Certifying the spin gap of a C₁₂H₁₂ non-Kekulé diradical with one hexagon in the Pariser–Parr–Pople model

The molecule is C₁₂H₁₂, with the SMILES [CH2]C(=C)C1=CC(=C)C([CH2])=CC1=C. Its 12 carbons, numbered in that order, have one π orbital each, and the 12 bonds are 1–2–3, 4–5–6–7, 8–9, 10–11–12, 2–4, 4–11, 6–8 and 8–10. The Hamiltonian is H = −t Σ hᵢⱼ + U Σ nᵢ↑nᵢ↓ + Σ Vᵢⱼ(nᵢ − 1)(nⱼ − 1), where hᵢⱼ = Σσ (c†ᵢσ cⱼσ + h.c.) hops along a bond. Here t = 2.4 eV and U = 11.13 eV. The geometry is idealized as flat, with bonds of 1.4 Å, regular rings, radial bonds from the rings and 120° angles in the chains; 1–2–4–5 is trans. The last sum has each pair of atoms once. At r Å apart, Vᵢⱼ is the Mataga–Nishimoto form U/(1 + Ur/14.4) rounded to 0.01 eV, which at the shortest distances gives 5.35 eV at 1.40 Å, 3.87 eV at 2.425 Å and 3.52 eV at 2.80 Å.

For 12 π electrons in this finite lattice model, E(S) is the lowest energy with total spin S. Which spin lies lowest, and by how much?

Bounds are rounded outwards (lower ones down, upper ones up). Gaps and ratios come from the rounded numbers.

The Hückel levels are ±5.633, ±4.309, ±3.394, ±2.537, ±0.933 and 0 (twice) eV, so 12 free electrons leave an open shell, with two in the two orbitals at 0 eV. That level is spanned by |1⟩ − |3⟩ and |9⟩ − |10⟩ + |12⟩, which share no atom. Atoms 1, 3, 4, 6, 9, 10 and 12 form one sublattice, against five in the other, so Ovchinnikov's rule suggests S = 1. The table has the first four of the seven possible spins.

S | multiplets | free electrons | E(S) ≤ (Lanczos vector)
0 | 226,512 | −33.61 | −20.343
1 | 382,239 | −33.61 | −20.415
2 | 196,625 | −31.75 | −19.443
3 | 44,044 | −26.67 | −16.333

The trial states suggest Δ = E(0) − E(1) ≈ 0.072 eV, but a positive lower bound on Δ needs a lower bound on E(0) above −20.415 eV. We minimize ⟨H⟩ over moments for which ⟨A†B⟩ is a positive semidefinite matrix, and verify the dual solution in interval arithmetic. The sector enters as ⟨A†Z⟩ = 0 for Z = Σnᵢ − 12 and the total Sᶻ − S and S⁺, which annihilate a multiplet's top state. Moments are averaged over particle–hole conjugation. Rung 0 draws A and B from 1, cᵢσ, nᵢ, nᵢ↑nᵢ↓, cᵢ↑cᵢ↓ and the spins Sᵢ, and each later rung adds a family, all together with adjoints, spin-rotated images and i ↔ j.

rung | added | moments | seconds | E(0) ≥ | E(1) ≥ | Δ ≥ | Δ ≤
0 | – | 311 and 552 | 0.4 | −33.612 | −33.612 | −13.197 | 13.269
1 | nᵢ↓cᵢ↑ on the 12 atoms | 408 and 750 | 0.5 | −24.324 | −23.904 | −3.909 | 3.561
2 | c†ᵢσ cⱼσ′ and cᵢσ cⱼσ′ on the 12 bonds | 873 and 1859 | 4.8 | −22.501 | −22.176 | −2.086 | 1.833
3 | Sᶻᵢcⱼ↑ + S⁻ᵢcⱼ↓ on the 12 bonds | 1211 and 2535 | 12 | −21.421 | −21.304 | −1.006 | 0.961
4 | nᵢcⱼ↑ on the 12 bonds | 1745 and 3620 | 26 | −21.267 | −21.160 | −0.852 | 0.817

No rung proves Δ > 0: the last leaves 0.924 eV between the bounds on E(0), which is 13 times the expected gap. The differences of each rung's two lower bounds, −0.420, −0.325, −0.117 and −0.107 eV from rung 1 on, are only estimates, and rungs 1, 2, 3 and 4 have the sign opposite to the trial states'.

Fixing Sᶻ = 0 alone could never prove this order, since the triplet has such a component too. At rung 2 the bound with no condition on the spin is −22.542 eV, against −22.501 eV for S = 0.

Some uncertified moments at rung 4, beside the trial states', are:

moment | S = 0, optimum | S = 0, trial | S = 1, optimum | S = 1, trial
⟨Sᶻ₁⟩ | 0.000 | 0.000 | 0.259 | 0.307
⟨Sᶻ₂⟩ | 0.000 | 0.000 | −0.065 | −0.093
⟨Sᶻ₃⟩ | 0.000 | 0.000 | 0.259 | 0.306
⟨Sᶻ₄⟩ | 0.000 | 0.000 | 0.045 | 0.075
⟨Sᶻ₅⟩ | 0.000 | 0.000 | −0.012 | −0.080
⟨Sᶻ₆⟩ | 0.000 | 0.000 | 0.014 | 0.050
⟨Sᶻ₇⟩ | 0.000 | 0.000 | 0.018 | −0.102
⟨Sᶻ₈⟩ | 0.000 | 0.000 | −0.037 | −0.076
⟨h₁₂⟩ | 1.129 | 1.167 | 1.135 | 1.156
⟨h₂₃⟩ | 1.129 | 1.170 | 1.135 | 1.158
⟨h₂₄⟩ | 0.777 | 0.621 | 0.759 | 0.673
⟨h₄₅⟩ | 1.287 | 1.395 | 1.267 | 1.341
⟨h₄,₁₁⟩ | 0.815 | 0.738 | 0.833 | 0.764
⟨h₅₆⟩ | 0.936 | 0.819 | 0.951 | 0.851
⟨h₆₇⟩ | 1.304 | 1.394 | 1.282 | 1.364
⟨h₆₈⟩ | 0.797 | 0.708 | 0.790 | 0.717
electrons per orbital at −2.537 | 1.863 | 1.843 | 1.857 | 1.843
electrons per orbital at −0.933 | 1.639 | 1.677 | 1.588 | 1.632
electrons per orbital at 0.000 | 1.000 | 1.000 | 1.000 | 1.000
electrons per orbital at 0.933 | 0.361 | 0.323 | 0.412 | 0.368

For the plain Hubbard model on the same graph, in units of t, the first rungs give these lower bounds on Δ.

model | E(1) ≤ | E(0) ≤ | difference | rung 1 | rung 2 | rung 3
Hubbard, U = 1t | −11.463 | −11.457 | 0.006 | −0.353 | −0.324 | −0.129
Hubbard, U = 2t | −9.405 | −9.385 | 0.020 | −0.728 | −0.663 | −0.253
Hubbard, U = 4t | −6.515 | −6.476 | 0.039 | −1.218 | −1.053 | −0.405